The best shape of cluster for the attractive Hubbard model on the triangular lattice at n = 3/4

Spin-½ electrons move on an infinite two-dimensional lattice. The bond vectors, in the lattice basis, are (1,0), (0,1), (1,1). Each site has six bonds.

  H = −Σ_bonds t T_ij + Σ_sites U d_i,

with T_ij = Σ_σ (c†_iσ c_jσ + h.c.), n_i = n_i↑ + n_i↓ and d_i = n_i↑ n_i↓. Here t = 1 and U = −6. There are n = 3/4 electrons per site, and e is the ground-state energy per site.

Which of these clusters of seven sites gives the highest lower bound on e? Sites are named by position, so 10 is the site at (1,0).
  (a) 00 01 02 10 21 22 31
  (b) 01 10 11 13 22 23 34
  (c) 00 01 10 11 22 23 32
  (d) 00 01 02 10 12 21 22
  (e) 00 01 11 20 21 22 31
  (f) 00 01 02 10 11 12 20
  (g) 00 01 02 10 11 12 21
  (h) 00 01 02 10 11 12 22
  (i) 00 01 10 11 12 21 22

Bounds are rounded outwards (lower ones down, upper ones up). Gaps come from the printed numbers.

Averaging a ground state over the lattice's symmetries keeps its energy and gives equivalent terms equal means. So if a cluster operator h has the same total coefficient, for each type of term, as one cell of H − μ Σ n_i, then e − 0.75μ = ⟨h⟩, which is at least the lowest level λ of h over all sectors of particle number and Sᶻ. Each bound has its own best μ, and a cluster's means refer to a mixture of the lowest states of h with the right density. A cell has three bonds, so with the sites numbered as listed, equal weights are:
cluster | bonds | shape | weight of a bond | of a site
(a) | 12 14 23 45 56 57 | tree | 1/2 | 1/7
(b) | 13 23 35 46 56 67 | tree | 1/2 | 1/7
(c) | 12 13 14 24 34 45 56 57 | two triangles, three dangling sites | 3/8 | 1/7
(d) | 12 14 23 25 35 46 57 67 | triangle, 6-ring | 3/8 | 1/7
(e) | 12 13 23 35 36 45 47 56 57 | three triangles | 1/3 | 1/7
(f) | 12 14 15 23 25 26 36 45 47 56 | four triangles, one dangling site | 3/10 | 1/7
(g) | 12 14 15 23 25 26 36 45 47 56 57 | five triangles | 3/11 | 1/7
(h) | 12 14 15 23 25 26 36 45 56 57 67 | five triangles | 3/11 | 1/7
(i) | 12 13 14 24 25 34 36 45 46 47 57 67 | six triangles | 1/4 | 1/7

Upper bounds come from trial states. Uncorrelated sites, filled at random so as to minimize just the on-site terms, have energy −2.25. A BCS state (on-site pair amplitudes up to 0.35) gives e ≤ −3.1335. Separate strips holding 5/6 of the bonds, in matrix-product states of bond dimension 50, give e ≤ −3.0180. A gap is the distance from a lower bound to −3.1335, relative to the energy −2.25 + 3.1335 = 0.8835 gained over the uncorrelated sites.

Each bound is at its best μ. N lists the particle numbers in one optimal mixture, with uncertified probabilities.
cluster | equal weights | optimized weights | gap | N | seconds
(a) | −4.8179 | −4.4340 | 147% | 4 (0.297), 5 (0.156), 6 (0.547) | 1
(b) | −4.6991 | −4.3712 | 140% | 4 (0.425), 5 (0.009), 6 (0.509), 7 (0.011), 8 (0.041), others (0.005) | 0.7
(c) | −4.3602 | −3.9762 | 95% | 4 (0.579), 5 (0.007), 6 (0.198), 7 (0.018), 8 (0.198) | 1
(d) | −4.4534 | −4.2759 | 129% | 4 (0.375), 6 (0.625) | 0.7
(e) | −4.3629 | −4.0175 | 100% | 4 (0.375), 6 (0.625) | 0.8
(f) | −4.0928 | −3.8448 | 81% | 4 (0.29), 5 (0.17), 6 (0.54) | 1
(g) | −3.9612 | −3.7473 | 69% | 4 (0.365), 5 (0.020), 6 (0.615) | 1
(h) | −3.9484 | −3.7388 | 69% | 4 (0.375), 6 (0.625) | 2
(i) | −3.8224 | −3.5936 | 52% | 4 (0.375), 6 (0.625) | 0.7

Cluster (i) is best either way.

The weights of (a), at μ = −3.91, round to
  h = −0.06 T_12 − 0.28 T_14 − 0.03 T_23 − 1.07 T_45 − 1.56(T_56 + T_57)/2 − 0.24 d_1 − 0.07 d_2 + 0.01 d_3 − 1.27 d_4 − 4.28 d_5 − 0.15(d_6 + d_7)/2 + 0.25 n_1 + 0.06 n_2 + 0.87 n_4 + 2.65 n_5 + 0.08(n_6 + n_7)/2.
With 0, 1, 2, … electrons the lowest levels are about 0.00, −0.50, −1.44, −1.460, −1.498, −1.503, −1.508, −1.504, −1.509, −1.45, −1.42, −1.07, −0.89, 1.00, 1.82. The proved minimum gives e ≥ −1.5094 − 3.91 × 0.75 = −4.4419. A separate certificate, not shown, has less rounded coefficients, and its own minimum over all particle numbers gives −4.4340.

The weights of (h), at μ = −3.19, round to
  h = −0.2 T_12 − 0.06 T_14 − 0.44 T_15 − 0.08 T_23 − 0.5 T_25 − 0.24 T_26 − 0.08 T_36 − 0.39 T_45 − 0.49 T_56 − 0.41 T_57 − 0.11 T_67 − 0.37 d_1 − 0.99 d_2 − 0.01 d_3 − 0.24 d_4 − 3.44 d_5 − 0.92 d_6 − 0.03 d_7 + 0.21 n_1 + 0.46 n_2 + 0.02 n_3 + 0.15 n_4 + 1.81 n_5 + 0.46 n_6 + 0.08 n_7.
The levels are about 0.00, −0.43, −1.29, −1.305, −1.350, −1.325, −1.346, −1.29, −1.28, −1.15, −1.08, −0.81, −0.73, 0.14, 0.38. The proved minimum gives e ≥ −1.3499 − 3.19 × 0.75 = −3.7424. A separate certificate with less rounded coefficients gives −3.7388.

For (i), at μ = −3.23, h is the sum over rows of the coefficient times the average of the operators.
operators | equal share | mean at equal shares (uncertified) | optimized coefficient, rounded
T_ij, total −3:
  T_12, T_13, T_25, T_36, T_57, T_67 | 1/2 | 0.89 | −0.01
  T_14, T_24, T_34, T_45, T_46, T_47 | 1/2 | 0.70 | −2.99
d_i, total −6:
  d_1, d_2, d_3, d_5, d_6, d_7 | 6/7 | 0.26 | −0.07
  d_4 | 1/7 | 0.13 | −5.93
n_i, total 3.23:
  n_1, n_2, n_3, n_5, n_6, n_7 | 6/7 | 0.78 | 0.04
  n_4 | 1/7 | 0.58 | 3.19
The levels are about 0.00, −0.41, −1.173, −1.169, −1.172, −1.168, −1.171, −1.166, −1.168, −1.163, −1.164, −1.159, −1.160, 0.002, 0.46. The proved minimum gives e ≥ −1.1731 − 3.23 × 0.75 = −3.5956. A separate certificate with less rounded coefficients gives −3.5936. Equal weights let ⟨n_1⟩ exceed ⟨n_4⟩ by 0.20, and the optimum brings both to about 0.75.

The gap 0.4601 of (i) splits among the terms of H by the difference of their uncertified means:
term | coefficient per site | mean in the bound | in the best trial state | part of the gap
T_ij | −3 | 0.6807 | 0.5244 | 0.469
d_i | −6 | 0.2586 | 0.2601 | −0.009

Two shapes can share H, each adding its own λ. Pairing (i) with (a), (b), (c), (d), (e), (f), (g) or (h) gains nothing at this precision.

Result: −3.5936 ≤ e ≤ −3.1335, a gap of 52%. The lower bound comes from the separate certificate for cluster (i).

With U tripled, the optimized bounds become (a) −7.7504, (b) −7.7024, (c) −7.4864, (d) −7.6516, (e) −7.4585, (f) −7.4144, (g) −7.3379, (h) −7.3265 and (i) −7.2723, so the lead is unchanged.